Two bosons and an impurity in a one-dimensional trap

Two identical bosons A of mass 3 and an atom B of mass 1 move on a continuous line, each in a harmonic trap with ħ = ω = 1. Pairs repel by gδ(x − x′), with g(AA) = 0 and g(AB) = 10. E is the third level of even parity of the internal motion, without the centre of mass's ½.

Bounds are rounded outwards (lower ones down, upper ones up). Gaps come from the printed numbers.

In mass-scaled coordinates this is a plane oscillator, where a pair of reduced mass μ makes a δ line of strength γ = g√μ: 10√(3/4) = 8.6603 for AB. Each ordering fills a wedge of angle φ, with cos²φ = (3/2) × (3/4)/3² = 1/8 (69.295°) for AAB and cos²φ = (3/4) × (3/4)/1² = 9/16 (41.410°) for ABA. Free levels are 1, 3, 3, 5, 5, 5, 7, 7, …, and hard cores on all three pairs give 3 + 180°/69.295° in AAB, so 3 ≤ E ≤ 5.598.

In the free states with (2, 0) and (0, 2) quanta along and across AA, √π V = 2 × 8.6603 × [[51/128, 21/128], [21/128, 99/128]] ≈ [[6.901, 2.842], [2.842, 13.396]], with eigenvalues 5.833 and 14.464, so first order estimates 3 + 14.464/√π = 11.160, beyond even the hard-core value.

Weinstein weakens each line by letting it act on only n Hermite modes. With G their free resolvent, each negative eigenvalue of 1/γ + G(ε) is a level lifted above ε. Take ε = 4.17 and the mode exp(−x²/2), which leaves 3.67 for the motion across. On one line G = Γ(−1.585)/2Γ(−1.085) = 0.1005. Between lines √π G = Σⱼ C(2j, j) 4⁻ʲ cos²ʲφ/(2j + 1 − ε):
AB and the other AB: −1/3.17 − (9/32)/1.17 + (243/2048)/0.83 + 0.0556/2.83 + 0.0274/4.83 + …, so the whole series gives G = −0.2167.
On the normalized sum of the AB modes, 1/γ + G = 0.1155 + 0.1005 − 0.2167 ≈ −0.00070. Of three free levels under 4.17, two can stay, so E ≥ 4.17. At 4.22, 0.044 lifts zero of three, too few.

Rayleigh–Ritz with polynomials in each wedge's polar coordinates gives upper bounds. Gaps are relative to the shift from 3, about 1.69.
n | trial functions | lower | upper | gap | time
1 | hard cores | 4.17 | 5.60 | 85% | 40 ms
2 | 15 | 4.55 | 5.02 | 28% | 50 ms
4 | 45 | 4.69147 | 4.69227 | 0.047% | 70 ms
8 | 91 | 4.692013 | 4.692039 | 0.0015% | 0.096 s
16 | 191 | 4.6920350 | 4.6920379 | 0.00017% | 0.18 s
32 | 305 | 4.69203726 | 4.69203782 | 3.3×10⁻⁵% | 0.41 s
So 4.69203726 ≤ E ≤ 4.69203782.

The same methods enclose the other low levels of this symmetry.
level | free | bounds (lower at n = 8) | all cores hard
lowest | 1 | [2.21608, 2.21675] | 1 + 180°/69.295° ≈ 3.598 in AAB
second | 3 | [4.1846, 4.1864] | 1 + 180°/41.410° ≈ 5.347 in ABA
fourth | 5 | [5.107858, 5.107862] | 1 + 360°/69.295° ≈ 6.195 in AAB
fifth | 5 | [6.1576, 6.1609] | 3 + 180°/41.410° ≈ 7.347 in ABA
sixth | 5 | [6.64768, 6.64784] | 5 + 180°/69.295° ≈ 7.598 in AAB

Scaling all couplings:
g(AB) | lower at n = 16 | upper
1 | 3.598760 | 3.598810
5 | 4.401444 | 4.401461
20 | 4.8197287 | 4.8197297
100 | 4.8850703 | 4.8850707